Ising network of six spins with a uniform cavity mode

With Pauli matrices X, Y, Z, and no cut-off on the quanta, whose energy is the unit,
H = h + a†a + gV(a + a†), g = 0.4,
h = 0.25(X₁ + X₂ + X₃ + X₄ + X₅ + X₆) + 0.5(Z₁Z₂ + Z₁Z₃ + Z₁Z₄ + Z₂Z₃ + Z₂Z₅ + Z₂Z₆ + Z₃Z₄ + Z₄Z₅ + Z₄Z₆ + Z₅Z₆),
V = Z₁ + Z₂ + Z₃ + Z₄ + Z₅ + Z₆.
Enclose the lowest energy E.

Bounds are rounded outwards (lower ones down, upper ones up). Gaps come from the printed numbers.

h has the lowest level −3.2705. With |A|² = A†A, dropping |a + gV|² leaves h − 0.16V² ≥ −3.858, where
V² = 6 + 2(Z₁Z₂ + Z₁Z₃ + Z₁Z₄ + Z₁Z₅ + Z₁Z₆ + Z₂Z₃ + Z₂Z₄ + Z₂Z₅ + Z₂Z₆ + Z₃Z₄ + Z₃Z₅ + Z₃Z₆ + Z₄Z₅ + Z₄Z₆ + Z₅Z₆).
The bound ignores the commutators
C = [h, V] = −0.5i(Y₁ + Y₂ + Y₃ + Y₄ + Y₅ + Y₆),
D = [V, C] = −X₁ − X₂ − X₃ − X₄ − X₅ − X₆,
C†C = 1.5 + 0.5(Y₁Y₂ + Y₁Y₃ + Y₁Y₄ + Y₁Y₅ + Y₁Y₆ + Y₂Y₃ + Y₂Y₄ + Y₂Y₅ + Y₂Y₆ + Y₃Y₄ + Y₃Y₅ + Y₃Y₆ + Y₄Y₅ + Y₄Y₆ + Y₅Y₆).

Eigenstates have ⟨[H, Va]⟩ = ⟨(C − V)a − gV²⟩ = 0. Adding cg times this and its adjoint turns the square into |a + g(1 − c)V − gcC|², and leaves h − g²[(1 + c²)V² − c(1 − c)D + c²C†C]. Its lowest level, a lower bound on E for any c, is at least −3.850 at c = 0.03, −3.846 at 0.05, −3.841 at 0.1, −3.843 at 0.15 and −3.850 at 0.2 (near the best of eleven values tried, 30 ms in all). For c = 0.1 the operator is
h − 0.1616V² + 0.0144D − 0.0016C†C = −0.972 + 0.2356(X₁ + X₂ + X₃ + X₄ + X₅ + X₆) − 0.0008(Y₁Y₂ + Y₁Y₃ + Y₁Y₄ + Y₁Y₅ + Y₁Y₆ + Y₂Y₃ + Y₂Y₄ + Y₂Y₅ + Y₂Y₆ + Y₃Y₄ + Y₃Y₅ + Y₃Y₆ + Y₄Y₅ + Y₄Y₆ + Y₅Y₆) + 0.1768(Z₁Z₂ + Z₁Z₃ + Z₁Z₄ + Z₂Z₃ + Z₂Z₅ + Z₂Z₆ + Z₃Z₄ + Z₄Z₅ + Z₄Z₆ + Z₅Z₆) − 0.3232(Z₁Z₅ + Z₁Z₆ + Z₂Z₄ + Z₃Z₅ + Z₃Z₆).

The adiabatic bound works with the coordinate q = (a + a†)/2 instead. The zero-point energy of an oscillator of frequency κ gives a†a ≥ (1 − κ²)q² − (1 − κ)/2, and what is left can be minimized at each q. The lowest level of h + 0.8qV is concave in q, so it lies above its chords, and its slope is at most 4.8 in size. At q = 0, ±0.4, …, ±2.8 it is at least −3.271, −3.829, −4.437, −5.067, −5.719, −6.412, −7.299, −8.789. With κ = 0.3 the worst piece is −3.177 − 1.575q + 0.91q² − 0.35, at q ≈ 0.865, so E ≥ −4.209. A finer and wider grid gives −4.207 at κ = 0.35, and a coherent state at q = 0.8 gives E ≤ −3.796.

Ritz gives −3.638 with 1 quantum, −3.763 with 2, −3.8102 with 4 and −3.8123843 with 8. From below, E ≥ x if every 64×64 pivot Fₙ = h + n − x − (n + 1)g²VFₙ₊₁⁻¹V is positive, where a completed square shows Fₙ ≥ n/2 for large n. With that and Ritz at 32 quanta, E is in [−3.8123865, −3.8123864] (0.2 s). Relative to the shift from h's level (≈ 0.542) the gaps are 8.4% (square), 5.3% (commutator) and 73% (adiabatic).

uncertified means | h | V² | D | C†C
lowest level at c = 0 | −3.22 | 4.00 | 1.79 | 1.49
at c = 0.1 | −3.22 | 4.00 | 1.67 | 1.50
Ritz state, with ⟨a†a⟩ ≈ 0.59 | −3.20 | 3.99 | 1.40 | 1.58

As g varies, with the lower bounds on the left:
g | square | commutator (c) | adiabatic (κ) | E | coherent state
0.1 | −3.305 | −3.303 (0.15) | −3.443 (0.82) | [−3.301, −3.300] | −3.294
0.2 | −3.409 | −3.403 (0.15) | −3.650 (0.65) | [−3.393, −3.392] | −3.381
0.3 | −3.589 | −3.579 (0.15) | −3.900 (0.45) | [−3.560, −3.559] | −3.542
0.4 | −3.858 | −3.841 (0.1) | −4.207 (0.35) | [−3.813, −3.812] | −3.796
0.6 | −8.059 | −8.058 (0.01) | −8.532 (0) | [−8.035, −8.034] | −8.024
0.8 | −18.080 | −18.080 (0) | −18.572 (0) | [−18.072, −18.071] | −18.069